Certified bond orders and charges of a triakis tetrahedron in the Hubbard model

The eight sites have one orbital each, and the 18 bonds are 1–2–3–4, 1–3, 1–4, 1–5, 1–6, 1–7, 2–4, 2–5, 2–6, 2–8, 3–5, 3–7, 3–8, 4–6, 4–7 and 4–8. The Hamiltonian is H = −t Σ hᵢⱼ + U Σ nᵢ↑nᵢ↓, where hᵢⱼ = Σσ (c†ᵢσ cⱼσ + h.c.) hops along a bond. Here t = 1 and U = 3, so energies are in units of t.

Consider the lowest state of this finite lattice model with six electrons and total spin S = Sᶻ = 0, or the equal mixture if there are several. We bound its expectation values of nine local operators X, such as h₁₅, n₅, n₁↑n₁↓ and S₁·S₅. A bond's order is ⟨hᵢⱼ⟩/2.

Bounds are rounded outwards (lower ones down, upper ones up, after a tiny safety margin that can shift even round values). Ratios and percentages come from the printed numbers.

The one-electron levels are −4.854, −0.618 (three times), 1.618 (three times) and 1.854, so six free electrons leave an open shell, with four in the three orbitals at −0.618. A Lanczos vector of spin 0 over 3136 determinants shows that the lowest singlet has ⟨H⟩ ≤ −9.9891, against −9.5040 for the best determinant found, a correlation energy of 0.4851. So that singlet's ⟨X⟩ lies between the least and greatest values over all moments that obey its ceiling on ⟨H⟩, make ⟨A†B⟩ a positive semidefinite matrix, and have ⟨A†Z⟩ = 0 for Z = Σnᵢ − 6 and the total Sᶻ and S⁺. They are also invariant under spin rotations and the 24 permutations of the sites that preserve H. A and B run over 1, cᵢσ, nᵢ, nᵢ↑nᵢ↓, cᵢ↑cᵢ↓ and the spins Sᵢ and the families below, together with adjoints, spin-rotated images and i ↔ j.

level | added | moments | ⟨H⟩ ≥ | room under the ceiling | room/correlation energy | seconds for all X
1 | nᵢ↓cᵢ↑ on the 8 sites | 40 | −11.0306 | 1.0415 | 215% | 0.9
2 | Sᶻᵢcⱼ↑ + S⁻ᵢcⱼ↓ on the 18 bonds; Sᶻᵢcₖ↑ + S⁻ᵢcₖ↓ on the 10 pairs i, k two bonds apart | 138 | −10.1845 | 0.1954 | 40% | 2.9
3 | c†c and cc on all 28 pairs (the D, Q and G conditions); nᵢcⱼ↑ on the 18 bonds; c†ⱼ↓cᵢ↑cᵢ↓ on the 18 bonds | 359 | −10.0841 | 0.0950 | 20% | 16
4 | stationarity conditions, ⟨[H, A†B]⟩ = 0, true of any eigenstate, for A and B of the form cᵢ↑ or nᵢ↓cᵢ↑ | 359 | −10.0763 | 0.0872 | 18% | 13

Each end of each interval on ⟨X⟩ has its own verified certificate.

X | level 1 | level 2 | level 3 | level 4 | symmetry-averaged trial state
h₁₂ | [0.17, 0.82] | [0.37, 0.67] | [0.427, 0.634] | [0.497, 0.573] | 0.546
h₁₅ | [0.48, 0.84] | [0.603, 0.775] | [0.626, 0.747] | [0.663, 0.716] | 0.690
h₁₅ − h₁₂ | [−0.32, 0.65] | [−0.06, 0.40] | [−0.002, 0.311] | [0.094, 0.213] | 0.144
n₁ | [0.44, 0.94] | [0.57, 0.80] | [0.595, 0.751] | [0.645, 0.695] | 0.663
n₅ | [0.56, 1.06] | [0.70, 0.93] | [0.749, 0.905] | [0.805, 0.855] | 0.837
n₁↑n₁↓ | [0.001, 0.166] | [0.029, 0.099] | [0.0371, 0.0851] | [0.0546, 0.0714] | 0.0635
n₅↑n₅↓ | [−0.001, 0.161] | [0.023, 0.108] | [0.0336, 0.0944] | [0.0522, 0.0771] | 0.0672
S₁·S₂ | [−0.21, 0.55] | [−0.100, 0.013] | [−0.077, −0.019] | [−0.073, −0.024] | −0.047
S₁·S₅ | [−0.55, 0.19] | [−0.159, −0.056] | [−0.128, −0.070] | [−0.119, −0.075] | −0.095

Level 4 proves that ⟨h₁₅⟩ > ⟨h₁₂⟩. Subtracting level 4's intervals of h₁₅ and h₁₂ would give [0.090, 0.219], 1.08 times as wide as bounding the difference itself. Stationarity narrows the intervals by 16% for S₁·S₂ up to 68% for n₅.

A worse trial state raises the ceiling. At level 3 the interval for h₁₂ then grows like this:

ceiling raised by | room | interval | width/√room
0 | 0.0950 | [0.427, 0.634] | 0.67
0.09 | 0.1850 | [0.384, 0.672] | 0.67
0.3 | 0.3950 | [0.314, 0.732] | 0.67
1 | 1.0950 | [0.164, 0.846] | 0.65

From the first row to the third, the width goes as the room to the power 0.49, near the ½ expected if the least energy at fixed ⟨X⟩ is quadratic in ⟨X⟩.